Ising model on the honeycomb lattice: how to share the energy among clusters

The infinite honeycomb lattice consists of the integer points (x, y) with x − y not divisible by 3, with metric R² = x² + xy + y². Each site has a spin σ = ±1, and H = Σ J σᵢσⱼ, counting each pair once, with couplings labelled by symmetry class.

class | R² | example | pairs per site
1 | 1 | (1,0) to (0,1) | 3/2
2 | 3 | (2,0) to (0,1) | 3
3 | 4 | (−1,0) to (1,0) | 3/2

Bound the ground-state energy per site, E₀, for (J₁, J₂, J₃) = (6, 2, 1), (3, 2, 1) and (6, −1, −4).

With spatial averages C = ⟨σᵢσⱼ⟩, the energy per site is E = (3/2)J₁C₁ + 3J₂C₂ + (3/2)J₃C₃. If a cluster's energy ε averages to E over its symmetry images, then E₀ ≥ min ε. Equal shares divide each coefficient by the number of such terms in the cluster. Optimized shares, from a linear program, move weight between terms that are congruent under the lattice's symmetries. Consistent marginals also allow differences of congruent products that are not in H, which average to zero too. Every bound is checked exactly on all states. The clusters need not be nested, and a site's letter also stands for its value.

sites | cluster | terms in C₁, C₂, C₃ | states up to symmetry
6 | a (1,0), b (2,0), c (0,1), d (2,1), e (0,2), f (1,2) | 6, 6, 3 | 13
7 | a (3,−2), b (1,−1), c (−1,0), d (1,0), e (2,0), f (0,1), g (1,2) | 3, 9, 3 | 40
8 | a (1,0), b (2,0), c (−1,1), d (0,1), e (2,1), f (3,1), g (0,2), k (1,2) | 8, 10, 3 | 88
10 | a (0,−1), b (1,−1), c (−1,0), d (1,0), e (2,0), f (−1,1), g (0,1), k (2,1), l (0,2), m (1,2) | 11, 14, 6 | 288
12 | a (0,−2), b (2,−2), c (0,−1), d (1,−1), e (−2,0), f (−1,0), g (1,0), k (2,0), l (−1,1), m (0,1), o (−2,2), p (0,2) | 12, 18, 9 | 430

The 6-site cluster can be checked by hand. The table below lists its states up to symmetry and a flip of all spins, with their sums of the terms in C₁, C₂, C₃, and their energies.
For (6, 2, 1), equal shares for (C₁, C₂, C₃) are (3/2, 1, 1/2), which gives ε₁ ≥ −9/2.
For (3, 2, 1), equal shares are (3/4, 1, 1/2), which gives ε₂ ≥ −3.
For (6, −1, −4), equal shares are (3/2, −1/2, −2), which gives ε₃ ≥ −8.

abcdef | sums of its terms | 2ε₁ | 4ε₂ | 2ε₃
++++++ | 6, 6, 3 | 33 | 48 | 0
+++++− | 2, 2, 1 | 11 | 16 | 0
++++−− | 2, −2, −1 | 1 | −4 | 12
+++−−+ | −2, 2, −1 | −3 | 0 | −4
+++−−− | 2, −2, −3 | −1 | −8 | 20
++−−++ | −2, −2, 3 | −7 | −8 | −16
++−−+− | −2, −2, 1 | −9 | −12 | −8
+−−++− | −6, 6, −3 | −9 | 0 | −12

For (6, 2, 1), take σ = −1 only where x − y ≡ 2 mod 3 (2-site cell). Its moments (C₁, C₂, C₃) are (−1, 1, −1), so E₀ ≤ −9/2. The table gives a lowest state of each cluster under equal shares, and its lower bounds. Gaps, in brackets, are relative to the ordering energy (a uniformly random configuration’s energy minus this one’s), 9/2. Consistent marginals gain nothing over optimized shares on these clusters. An entry “same” repeats the bound to its left.

sites | lowest state | equal | optimized
6 | ++−−+− | −9/2 | same
7 | +−++−−+ | −19/2 (111%) | −11/2 (22%)
8 | +−+−+−−+ | −26/5 (16%) | −9/2
10 | +−−+++−−−+ | −827/154 (19%) | −9/2
12 | ++−−−++−+−−+ | −11/2 (22%) | −9/2

So E₀ = −9/2. On 7 sites equal shares pick +−++−−+, which, averaged over the cluster's symmetries, gives ⟨be⟩ = 1 but ⟨ab⟩ = −1, although these are congruent.

For (3, 2, 1), take σ = −1 only where 4x − y ≡ 1, 2, 4, 11 mod 12 (8-site cell). Its moments are (−1/3, −1/3, 1/3), so E₀ ≤ −3. Gaps, in brackets, are relative to the ordering energy, 3. Consistent marginals gain nothing over optimized shares on these clusters.

sites | lowest state | equal | optimized
6 | ++−−+− | −3 | same
7 | +−++−−+ | −5 (67%) | −4 (33%)
8 | +−−+−++− | −51/10 (70%) | −3
10 | ++−−−−+++− | −254/77 (10%) | −3
12 | ++−−+−+−++−− | −11/3 (22%) | −3

So E₀ = −3.

For (6, −1, −4), take σ = −1 only where x + y ≡ 0 mod 2 (4-site cell). Its moments are (−1/3, −1/3, 1), so E₀ ≤ −8. Gaps, in brackets, are relative to the ordering energy, 8. Consistent marginals gain nothing over optimized shares on these clusters.

sites | lowest state | equal | optimized
6 | ++−−++ | −8 | same
7 | +−++−−+ | −14 (75%) | −8
8 | +++−−+++ | −111/10 (39%) | −8
10 | +−++−−++−+ | −744/77 (21%) | −8
12 | +++−+−−+−+++ | −8 | same

So E₀ = −8.

The linear programs for the two largest clusters took 0.1 s on 10 sites and 0.1 s on 12 sites.